Exactly solvable pieces for the mixed-spin (1/2, 5/2) Heisenberg model on a modulated simple cubic lattice, J = (1, 1/2, 1/4)

Spins 1/2 (A sites) and 5/2 (B sites) sit on an infinite simple cubic lattice with a periodic pattern of couplings. Its 3D cell has four sites (A1 to A3, B), and A2(0,1,0) is A2 shifted by (0,1,0) cells. Each cell's twelve bonds form three symmetry classes:
class 1, J₁ = 1: A1–A2(0,1,0), A1–A3, A2–A3 (making chains)
class 2, J₂ = 1/2: A1–B, A1–B(1,1,0), A2–B, A2–B(1,0,1), A3–B(1,0,0), A3–B(1,1,1) (making separate nets)
class 3, J₃ = 1/4: A1–A2(0,0,−1), A1–A3(−1,0,−1), A2–A3(−1,−1,0) (making chains)
H = Σ J Sᵢ·Sⱼ counts each bond once, with ħ = 1. Bound the ground-state energy per site, e.

Decimal bounds are rounded outwards (lower ones down, upper ones up). Gaps and percentages come from the printed numbers.

Let cₖ be the mean of ⟨S·S⟩ over class k. The classes have 3/4, 3/2 and 3/4 bonds per site, so e = (3/4)c₁ + (3/4)c₂ + (3/16)c₃. An operator inequality on a small piece, averaged over its symmetry copies, constrains c₁, c₂ and c₃ in any state. Minimizing e under such constraints gives a lower bound. A piece's sites are numbered as listed, and a sum of spins shares its letter with its quantum number.

Single bonds allow −3/4 ≤ c₁, c₃ ≤ 1/4 for spins 1/2 and 1/2 and −7/4 ≤ c₂ ≤ 5/4 for spins 1/2 and 5/2, so e ≥ −129/64, with the optimum c = (−3/4, −7/4, −3/4).

Stars.
(a) On the four-arm star {A1, A3, A2(0,1,0), B, B(1,1,0)}, K = S₂+S₃+S₄+S₅ and T = S₁+K give S₁·K = (1/2)T(T+1) − (1/2)K(K+1) − 3/8, with minimum −7/2 at (K, T) = (6, 11/2) (next −3 at (5, 9/2), then −5/2 at (4, 7/2)). Its bonds 1–2, 1–3 (class 1) and 1–4, 1–5 (class 2) give 2c₁ + 2c₂ ≥ −7/2, which the last optimum's −5 violates.
(b) On the six-arm star {A1, A3, A2(0,1,0), A2(0,0,−1), A3(−1,0,−1), B, B(1,1,0)}, K = S₂+…+S₇ and T = S₁+K give S₁·K = (1/2)T(T+1) − (1/2)K(K+1) − 3/8, with minimum −4 at (K, T) = (7, 13/2) (next −7/2 at (6, 11/2), then −3 at (5, 9/2)). Its bonds 1–2, 1–3 (class 1), 1–6, 1–7 (class 2) and 1–4, 1–5 (class 3) give 2c₁ + 2c₂ + 2c₃ ≥ −4, which the last optimum's −13/2 violates.
By (a) and (b), e = (9/32)(2c₁ + 2c₂) + (3/32)(2c₁ + 2c₂ + 2c₃) ≥ −63/64 − 3/8 = −87/64, now at c = (−1/4, −3/2, −1/4).

Complete multipartite pieces.
(c) On the square {A1, A2, A3, B} (opposite corners first), K = S₁+S₂, L = S₃+S₄ and T = K+L give K·L = (1/2)T(T+1) − (1/2)L(L+1) − (1/2)K(K+1), with minimum −4 at (K, L, T) = (1, 3, 2) (next −3 at (1, 2, 1)). Its bonds 1–3, 2–3 (class 1) and 1–4, 2–4 (class 2) give 2c₁ + 2c₂ ≥ −4, which the last optimum's −7/2 satisfies.
They gain nothing, as c = (−1/4, −3/2, −1/4) still satisfies all 3 inequalities kept for these pieces. The others are c₁ + 2c₂ + c₃ ≥ −4, from equal weights on the square {A1, A3(−1,0,0), A2(0,1,0), B} (opposite corners first); and 2c₂ + 2c₃ ≥ −4, from equal weights on the square {A2(0,0,−1), A3(−1,0,−1), A1, B(0,0,−1)} (opposite corners first).

Trial states give upper bounds.
Put A3 and B down and A1 and A2 up, reversing with each step along the first, second or third axis. Then 3 of 3, 6 of 6 and 3 of 3 bonds are antiparallel, so c = (−1/4, −5/4, −1/4) and e ≤ −75/64 < −1.1718.
On each antiparallel bond of class 1 or 2, with i up and j down, now apply exp(−2iθ SˣᵢSʸⱼ), and write s = sin θ, u = cos θ. These gates commute, and a partner of spin S shortens a site's mean spin by u^(2S). Summing 2S over a site's partners gives m = 12 (A1, A2, A3) and 6 (B). With g = uᵐ⁻¹, a gated bond's ⟨S·S⟩ is multiplied by gᵢgⱼ + s(gᵢ + gⱼ), and any other's by u^(2S) for each partner that its ends don't share:
  c₁ = −(1/4)u²² − (1/2)su¹¹
  c₂ = −(5/4)u¹⁶ − (5/4)su⁵ − (5/4)su¹¹
  c₃ = −(1/4)u²⁴
At s = 0.1, c ≈ (−0.27115, −1.39361, −0.22160) and e ≤ −1.2901.

Each row keeps the pieces above it, except in the last column. Gaps run from the exact fractions above to the −1.2901 of the gated state, relative to its magnitude.
pieces added | inequalities kept for these pieces (the strongest for each left side) | e ≥ | gap | e ≥ from these and single bonds
single bonds | 6 | −2.0157 | 56% | −2.0157
stars | 16 | −1.3594 | 5.4% | −1.3594
complete multipartite pieces | 3 | −1.3594 | 5.4% | −1.6407
The last column also rests on:
  for complete multipartite pieces, e = (3/16)c₃ + (3/8)(2c₁ + 2c₂) ≥ −9/64 − 3/2 = −105/64
Of the inequalities kept in all rows together, 14 aren't printed above, as no bound in the table needs them.

So −1.3594 ≤ e ≤ −1.2901. The gated state leaves slack 0.1705 in (a) and 0.2273 in (b). Multiplied by 9/32 and 3/32, that is 69% and 31% of the gap of 0.0693. With e ≤ −1.2901, single bonds and the lettered inequalities force c₁ ≤ 0.124; c₂ ≤ −0.876; −0.374 ≤ c₃ ≤ 0.120.

Varying J₃ alone also uses:
  2c₁ + 2c₃ ≥ −3/2, from equal weights on the four-arm star {A1, A3, A2(0,1,0), A2(0,0,−1), A3(−1,0,−1)}
  2c₂ + 2c₃ ≥ −7/2, from equal weights on the four-arm star {A1, A2(0,0,−1), A3(−1,0,−1), B, B(1,1,0)}
The bound is then a broken line:
J₃ | optimal c | e ≥
0 to 1 | (−1/4, −3/2, −1/4) | −21/16 − (3/16)J₃
1 to 2 | (−1/4, −5/4, −1/2) | −9/8 − (3/8)J₃